Weighted cluster bounds for the Kondo–Heisenberg model on the chain at n = 1

Spin-½ electrons move on an infinite one-dimensional lattice. Each site i also has a localized spin ½, labelled i′. The bonds are j–(j+1). Each site has two bonds.

  H = Σ_bonds [−t T_ij + J′ S_i′·S_j′] + Σ_sites J_K S_i·S_i′,

with T_ij = Σ_σ (c†_iσ c_jσ + h.c.) and S_i the spin at i. Here t = 1, J′ = 1 and J_K = 4. There is n = 1 electron per site, and e is the ground-state energy per site. How well do clusters of 2 to 5 sites bound e from below?

Bounds are rounded outwards (lower ones down, upper ones up), and levels are rounded down unless marked “about”. Unless stated otherwise, gaps and percentages come from the printed numbers.

Single bonds. Sharing each site's terms equally among its bonds writes H as a sum of two-site operators h.
  1 per cell: h = −T_12 + S_1′·S_2′ + 2(S_1·S_1′ + S_2·S_2′). With N = 0 to 4 electrons the lowest levels are −0.75, −0.75 − 0.5√7 ≥ −2.0729, −3.6755, −0.75 − 0.5√7 ≥ −2.0729 and −0.75.
The minima add, so e ≥ −3.6755.

Upper bounds come from trial states. Uncorrelated sites, filled at random so as to minimize just the on-site terms, have energy −3. A Fermi sea among frozen local spins (hardly any net spin) gives e ≤ −1.92760. Matrix-product states of bond dimension 16 and 40 give e ≤ −3.25499 and −3.25504. A gap is the distance from a lower bound to −3.25504, relative to the energy −3 + 3.25504 = 0.25504 gained over the uncorrelated sites.

Anderson's clusters. Averaging a ground state over the lattice's symmetries keeps its energy and gives equivalent terms equal means. So if a cluster operator h has the same total coefficient, for each type of term, as one cell of H, then e = ⟨h⟩, which is at least the lowest level λ of h over all sectors of particle number and Sᶻ. Particle–hole symmetry makes a chemical potential unnecessary. A cluster's means refer to the lowest state of h, or to a mixture if there are several. The table gives the lower bound on e when each total is shared equally, and when the shares are optimized.
row | sites | bonds | largest sector | equal weights | optimized | gap | seconds
(a) | 0 1 2 | 2 | 56 | −3.43640 | −3.28172 | 10% | <0.1
(b) | 0 1 2 3 | 3 | 346 | −3.37195 | −3.26247 | 2.9% | 0.2
(c) | 0 1 2 3 4 | 4 | 2252 | −3.34119 | −3.25668 | 0.64% | 2
Optimized, (a) with 3 sites beats every equal-weight row.

Number the sites as listed, from 1. Row (a) has bonds 12 23. Its optimized weights round to
  h = −(T_12 + T_23)/2 + 0.18(S_1·S_1′ + S_3·S_3′)/2 + 3.82 S_2·S_2′ + (S_1′·S_2′ + S_2′·S_3′)/2.
With 0, 1, 2, … electrons the lowest levels are about −0.50, −3.07, −3.22, −3.282, −3.22, −3.07, −0.50. The proved minimum gives e ≥ −3.28172.

Row (b) has bonds 12 23 34. Its optimized weights round to
  h = −0.5(T_12 + T_34)/2 − 0.5 T_23 + 0.03(S_1·S_1′ + S_4·S_4′)/2 + 3.97(S_2·S_2′ + S_3·S_3′)/2 + 0.5(S_1′·S_2′ + S_3′·S_4′)/2 + 0.5 S_2′·S_3′.
The levels are about −0.50, −1.98, −3.21, −3.234, −3.262, −3.234, −3.21, −1.98, −0.50. The proved minimum gives e ≥ −3.26247.

Row (c) has bonds 12 23 34 45. In its certificate, h is the sum over rows of the coefficient times the average of the operators.
operators | equal share | mean at equal shares (uncertified) | optimized coefficient, rounded
T_ij, total −1:
  T_12, T_45 | 1/2 | 0.62 | −0.282
  T_23, T_34 | 1/2 | 0.60 | −0.718
S_i·S_i′, total 4:
  S_1·S_1′, S_5·S_5′ | 2/5 | −0.68 | −0.017
  S_2·S_2′, S_4·S_4′ | 2/5 | −0.61 | 2.261
  S_3·S_3′ | 1/5 | −0.62 | 1.756
S_i′·S_j′, total 1:
  S_1′·S_2′, S_4′·S_5′ | 1/2 | −0.17 | 0.275
  S_2′·S_3′, S_3′·S_4′ | 1/2 | −0.17 | 0.725
The levels are about −0.47, −1.73, −2.51, −3.250, −3.254, −3.257, −3.254, −3.250, −2.51, −1.73, −0.47. The proved minimum gives e ≥ −3.25668. Equal weights let ⟨S_2·S_2′⟩ exceed ⟨S_1·S_1′⟩ by 0.07, and the optimum brings both to about −0.67.

Reweighting (c) gains 0.08451, or 98% of its gap at equal weights. By the unrounded bounds of separate runs, reweighting only S_i·S_i′ with S_i′·S_j′ gives 93% of that gain and only T_ij gives under 1%.

Result: −3.25668 ≤ e ≤ −3.25504, a gap of 0.64%. The lower bound comes from row (c), as worked above.